6 repelling beads joined by 7 springs

Classical beads a to f move in three dimensions. Each of the springs ab, bc, be, cd, cf, de, ef has the energy r²/2, and each of the 15 pairs of beads adds 1/r, r being their distance. Springs can cross. Enclose the lowest energy E₀.

Bounds are rounded outwards (lower ones down, upper ones up), the best c down, and energies in other dimensions up. Gaps come from the printed bounds.

For any w > 0, 1/r ≥ m(w) − wr²/2 with m = (3/2)w^(1/3), and equality at w = 1/r³. Giving each pair a weight w leaves Σ m(w) plus a quadratic form in the positions, with the matrix Ω = L − L(w), where L is the springs' graph Laplacian and L(w) that of the weights. So Ω ⪰ 0 proves E₀ ≥ Σ m(w).

Equal weights. The degrees are 1, 3, 3, 2, 3, 2, and det(λ − L) = λ(λ − 2)(λ − 3)²(λ² − 6λ + 4). Its lowest nonzero root, 0.7639, must cover the eigenvalue 6w of L(w), so w = 0.1273 (rounded down) and E₀ ≥ 11.31.

Paths. There are 7, 6, 2 pairs at graph distances D = 1, 2, 3. Try w = c/D³. By Cauchy–Schwarz a pair's r² is at most D times the sum of r² along a shortest path, so it loads each spring there by c/D², shared equally among such paths. The loads, divided by c, are
ab: 1 + 2/4 + 2/9 = 1.7222
bc be: 1 + (7/3)/4 + 1/9 = 1.6944
cd cf de ef: 1 + (4/3)/4 + (1/2)/9 = 1.3889
Loads up to 1 keep Ω ⪰ 0, so c ≈ 0.581. The unrounded c gives m ≈ 1.2514, 0.6257, 0.4171 and E₀ ≥ 13.34. Testing Ω directly allows c = 0.6415, for 13.79.

Free weights. E is convex in the Gram matrix of the beads, so its minimum in 5 dimensions is easy to find, and its unrounded distances give the best w, here rounded down.
pairs | D | r | w | m
ab | 1 | 1.222 | 0.547 | 1.2267
bc be | 1 | 1.256 | 0.504 | 1.1937
cd cf de ef | 1 | 1.149 | 0.659 | 1.3053
ac ae | 2 | 2.399 | 0.0724 | 0.6252
bd bf | 2 | 1.834 | 0.162 | 0.8177
ce | 2 | 1.219 | 0.552 | 1.2305
df | 2 | 1.607 | 0.241 | 0.9335
ad af | 3 | 2.981 | 0.0377 | 0.5030
Ω has the diagonal 0.233, 1.121, 0.554, 0.241, 0.554, 0.241, and exact elimination finds only the positive pivots 0.233, 0.240, 0.005, 0.0008, 0.0005. So E₀ ≥ 14.8911. Weights of 14 digits (<0.01 s) give 14.894229, and with the best of 150 descents in 3D,
14.894229 ≤ E₀ ≤ 14.894230.

Relative to the upper bound, the gap is 24% with equal weights, 10% with paths, 7.4% with the best c and under 0.0001% with free weights. The relaxed optimum spans 3 dimensions (numerically), with Σx² = 6.30, 1.29, 0.743 along its principal axes. The best energies found in 1D (17.4395) and in 2D (15.3763) obey the same bound.